Completing the square for HeH₄⁵⁺ as a trigonal umbrella

Nucleus 1 (charge 2) is at (0,0,0); nuclei 2–4 (charge 1) are at height z = −0.6, 0.72 from the z axis, at azimuths 0°, 120° and 240°; nucleus 5 (charge 1) is at (0,0,1.2). They are held fixed. An electron in ℝ³, at distances r₁, …, r₅ from them, has H = −½Δ − 2/r₁ − 1/r₂ − 1/r₃ − 1/r₄ − 1/r₅ in atomic units. We bound its ground energy E from below by an inequality that holds point by point.

Bounds are rounded outwards (lower ones down, upper ones up), and the proved floor on W also leaves a small margin. Gaps, and the percentages of them closed, come from the printed numbers.

For any real vector field F, ‖∇ψ + Fψ‖² ≥ 0 shows that E is at least the infimum of W = V + ½div F − ½|F|², V being H's potential. With unit vectors uᵢ pointing away from the nuclei, div uᵢ = 2/rᵢ. So F = 2u₁ + u₂ + u₃ + u₄ + u₅ cancels V exactly, but reaches |F| = 6 far away and proves only E ≥ −18.

The point group C₃v makes the sites within {2–4} equivalent. The distances are
site | to 1 | to 2 | to 3 | to 4 | to 5
1 | 0 | 0.937 | 0.937 | 0.937 | 1.2
2 | 0.937 | 0 | 1.25 | 1.25 | 1.94
5 | 1.2 | 1.94 | 1.94 | 1.94 | 0

Keep those cusps but let F = Σ fᵢuᵢ weaken with tᵢ = rᵢ/(rᵢ + 1). Then V + ½div F = Σ [(fᵢ − Zᵢ)/rᵢ + ½uᵢ·∇fᵢ], Zᵢ being the charges. Tuning the coefficients, and then searching among round ones nearby, gives
f₁ = 2 − 2.7t₁ + 2.7t₁² + 4.7t₁(t₂+t₃+t₄) + 1.4t₁t₅,
f₂ = 1 − 2.2t₂ − 3.9t₂² + 1.7t₂t₁ − 0.3t₂(t₃+t₄) + t₂t₅,
f₅ = 1 − 2.3t₅ − 3.8t₅² + 1.3t₅t₁ − 0.6t₅(t₂+t₃+t₄),
and the others by symmetry. Far away every t is 1, so Σ fᵢ = 17.5 + 3×(−3) + (−5.6) = 2.9 and W = −4.205. At some nearer points, in floating point, with W from the two rounded columns before it:
point | all tᵢ | all fᵢ | V + ½div F | ½F² | W
centroid | 0.11 0.46 0.46 0.46 0.57 | 2.53 −0.64 −0.64 −0.64 −1.93 | −4.737 | 1.377 | −6.114
midway 1–2 | 0.32 0.32 0.50 0.50 0.61 | 3.66 0.17 −0.62 −0.62 −2.02 | −4.721 | 1.067 | −5.788
midway 1–5 | 0.38 0.58 0.58 0.58 0.38 | 4.65 −1.22 −1.22 −1.22 −0.61 | −3.761 | 2.223 | −5.984
midway 2–3 | 0.41 0.38 0.38 0.52 0.65 | 4.21 −0.01 −0.01 −0.61 −2.23 | −4.420 | 1.626 | −6.046
midway 2–5 | 0.32 0.49 0.57 0.57 0.49 | 4.07 −0.69 −1.10 −1.10 −1.33 | −3.289 | 2.864 | −6.153
At a nucleus W stays finite, but can depend on the direction of approach: −6.08 ± 0.01 at 1, −5.14 ± 0.65 at 2 and −5.82 ± 0.10 at 5. The lowest value that a search finds is −6.199, at the distances 0.45, 0.74, 0.74, 0.74, 1.6 from the nuclei. Points prove nothing between them, so interval arithmetic covers space, up to symmetry, with about 300000 boxes, and proves W ≥ −6.21 in all of them and beyond. Hence E ≥ −6.21.

W is concave in the coefficients, so tuning them is a convex problem. The proved floors below come from unrounded coefficients, tuned with a penalty on their size and a margin far away to spare boxes; the last column is the optimum without those, on sample points and uncertified. If ten million boxes give no proof, the penalty is raised, and the table counts only the last try. Gaps are measured from the top of −5.9787 ≤ E ≤ −5.9743, which 16 Sturmian shells give in 1.7 s.
terms in fᵢ | coefficients | E ≥ | gap/(−E) | boxes | time | optimum
tᵢ | 3 | −8.62 | 44% | 2000 | 0.1 s | −8.59
up to tᵢ² | 6 | −7.15 | 20% | 20000 | 0.3 s | −7.11
up to tᵢ⁴ | 12 | −6.63 | 11% | 30000 | 0.4 s | −6.61
up to tᵢ², tᵢtⱼ | 13 | −6.09 | 1.9% | 1000000 | 3.8 s | −6.08
up to tᵢ³, tᵢtⱼ | 16 | −6.073 | 1.7% | 2000000 | 5.6 s | −6.067
up to tᵢ⁴, tᵢtⱼ, tᵢ²tⱼ, tᵢtⱼ² | 33 | −6.007 | 0.55% | 3000000 | 11 s | −5.988

From the optimum −7.11, two more powers of tᵢ close 44% of the gap, and the products tᵢtⱼ instead close 91%. Leaving out one product and its symmetric partners lowers the optimum −6.08 to −6.31 for t₁t₂ (0.937 apart), −6.17 for t₁t₅ (1.2 apart), −6.17 for t₂t₃ (1.25 apart) and −6.14 for t₂t₅ (1.94 apart).